Free energy of the five-state Potts ferromagnet on the honeycomb lattice

The infinite honeycomb lattice has sites A and B in each cell (x,y). The bonds are A–B, A–B(−1,0), A–B(0,−1) and their translates, where a bare letter means cell 0. Each site has one of the colours a, b, c, d, e, and δᵢⱼ is 1 for equal colours and 0 otherwise. The Boltzmann weight has a factor (5/2)^δᵢⱼ for each bond. Z sums these weights on a box of N sites with free boundaries. Bound p = lim (ln Z)/N, which is −βf per site.

Bounds are rounded outwards (lower ones down, upper ones up). Gaps and percentages come from the printed numbers.

The best product state found is uniform. By Gibbs–Bogoliubov, p is at least any state's entropy plus its mean log weight, here ln 5 + (3/10) ln(5/2), so p ≥ 1.8843.

Order the sites by y, then x, then letter, and write the weight as a product of one factor W per site, which depends on that site and on a few earlier ones, its shield. Summing over the last site turns its W into a number R(shield), and so on backwards, so each site multiplies Z by between min R and max R. Moving a positive factor from some sites in one W to their translates in another leaves p unchanged, and can make R more even. Each site is numbered 0, and its shield 1, 2, … is the first k of its list, but always includes those before the semicolon, with which it interacts.
A: B(−1,0), B(0,−1); B(1,−1), B(2,−1), B(3,−1), B(−2,0), B(4,−1)
B: A; B(1,−1), B(−1,0), B(2,−1), B(3,−1), B(−2,0), B(4,−1)
Shield states are listed up to permuting the colours.

With nothing moved, only the sites that interact with site 0 matter.
A: W = (5/2)^(δ₀₁ + δ₀₂), so R(aa) = 25/4 + 4 = 41/4, R(ab) = 2×5/2 + 3 = 8.
B: W = (5/2)^δ₀₁, and R = 5/2 + 4 = 13/2 always.
Hence 8 × 13/2 ≤ e^(2p) ≤ 41/4 × 13/2, and 1.975 ≤ p ≤ 2.100.

At k = 2, move factors from 1,2 of A to 0,2 of B.
A: W = (5/2)^(δ₀₁ + δ₀₂) · (7/9)^δ₁₂, so R(aa) = 175/36 + 4×7/9 = 287/36, R(ab) = 2×5/2 + 3 = 8.
B: W = (5/2)^δ₀₁ · (9/7)^δ₀₂, so R(aa) = 45/14 + 4 = 101/14, R(ab) = 5/2 + 9/7 + 3 = 95/14.
Hence 287/36 × 95/14 ≤ e^(2p) ≤ 8 × 101/14, and 1.995 ≤ p ≤ 2.028.

At k = 3, move factors from 1,2 of A to 0,2 of B; 2,3 of A to 3,0 of B and 1,2 of B to 0,3 of A.
A: W = (5/2)^(δ₀₁ + δ₀₂) · (7/9)^δ₁₂ · (60/61)^δ₂₃ · (17/16)^δ₀₃, so R(aaa) = 14875/2928 + 4×140/183 = 7945/976, R(aab) = 175/36 + 119/144 + 3×7/9 = 385/48, R(aba) = 85/32 + 5/2 + 3 = 261/32, R(abb) = 150/61 + 1275/488 + 3×60/61 = 3915/488, R(abc) = 2×5/2 + 17/16 + 2 = 129/16.
B: W = (5/2)^δ₀₁ · (9/7)^δ₀₂ · (61/60)^δ₀₃ · (16/17)^δ₁₂, so R(aaa) = 3.076 + 4×0.941 = 6.840, R(aab) = 3.0252 + 0.9569 + 3×0.9412 ≈ 6.806, R(aba) = 2.5417 + 1.2857 + 3 ≈ 6.827, R(abb) = 2.500 + 1.307 + 3 = 6.807, R(abc) = 2.5000 + 1.2857 + 1.0167 + 2 ≈ 6.802.
Hence, rounding outwards, 385/48 × 6.802 ≤ e^(2p) ≤ 261/32 × 6.841, and 1.999 ≤ p ≤ 2.011.

At k = 4, move factors from 1,2 of A to 0,2 of B; 1,3 of A to 0,4 of B; 2,3 of A to 3,0 of B and 1,2 of B to 0,3 of A.
A: W = (5/2)^(δ₀₁ + δ₀₂) · (53/68)^δ₁₂ · (67/68)^(δ₁₃ + δ₂₃) · (50/47)^δ₀₃, so R(aaaa) = R(aaab) = 5.03096 + 4×0.75666 = 8.0576, R(aaba) = R(aabb) = R(aabc) = 4.8713 + 0.8292 + 3×0.7794 = 8.0387, R(abca) = R(abcb) = R(abcc) = R(abcd) = 2×2.5000 + 1.0638 + 2 = 8.0638, and otherwise R = 8.0396.
B: W = (5/2)^δ₀₁ · (68/53)^δ₀₂ · (68/67)^(δ₀₃ + δ₀₄) · (47/50)^δ₁₂, so R(aaaa) = 3.1058 + 4×0.9400 = 6.8658, R(aaab) = R(aaba) = 6.8341, R(aabb) = 6.8034, R(aabc) = 3.01509 + 2×0.95403 + 2×0.94000 ≈ 6.8032, R(abaa) = 6.8582, R(abab) = R(abba) = 6.8395, R(abac) = R(abca) = 6.8353, R(abbb) = 6.8216, R(abbc) = R(abcb) = 6.8171, R(abcc) = 6.8131, R(abcd) = 6.8129.
Hence, rounding outwards, 8.0387 × 6.8031 ≤ e^(2p) ≤ 8.0639 × 6.8658, and 2.0008 ≤ p ≤ 2.0070.

Next, arbitrary moved factors are optimized for each side separately, the lower one by a local search. The upper bound is then the Markov entropy decomposition, which replaces the entropy per site by that of a site given its shield. Gaps are relative to Δ = p − 1.8843, the gain over uniformly random states, which is 0.119 at the midpoint of the best bounds.
k | shield states | p ≥ | p ≤ | gap/Δ | time
1 | 3 | 1.975 | 2.100 | 105% | 0.06 s
2 | 4 | 1.996 | 2.027 | 26% | 0.04 s
3 | 10 | 2.0018 | 2.0091 | 6.1% | 0.04 s
4 | 30 | 2.00313 | 2.00363 | 0.42% | 0.05 s
5 | 104 | 2.00319 | 2.00361 | 0.35% | 0.1 s
6 | 404 | 2.003280 | 2.003311 | 0.026% | 0.2 s
7 | 1,710 | 2.003284 | 2.003308 | 0.020% | 2 s

Adding B(2,−1) for A and B(2,−1) for B at k = 4 divides the gap by 15, while adding B(3,−1) for A and B(3,−1) for B at k = 5 removes 16% of it. The Bethe approximation, 2.00298, lies 0.26% of Δ below the best lower bound. At k = 6, the upper bound is 2.100 with nothing moved, no better with one-site factors, 2.004086 with pairs, 2.003320 with triples and 2.003311 with four-site factors, as with all factors.

The local distribution that attains the k = 7 upper bound has, uncertified, ⟨δᵢⱼ⟩ = 0.386, against 0.200 in the product state. With the weight (5/2)^(δᵢⱼ) changed to w^(δᵢⱼ), the bounds on p are these.
w | product state ≥ | k = 6 ≥ | k = 6 ≤
4/3 | 1.695 | 1.70624581 | 1.70624582
5/3 | 1.762 | 1.79718789 | 1.79718802
2 | 1.817 | 1.8829626 | 1.8829646
5/2 | 1.884 | 2.003280 | 2.003311
3 | 1.939 | 2.11520 | 2.11541
4 | 2.153 | 2.3198 | 2.3225
6 | 2.707 | 2.716 | 2.733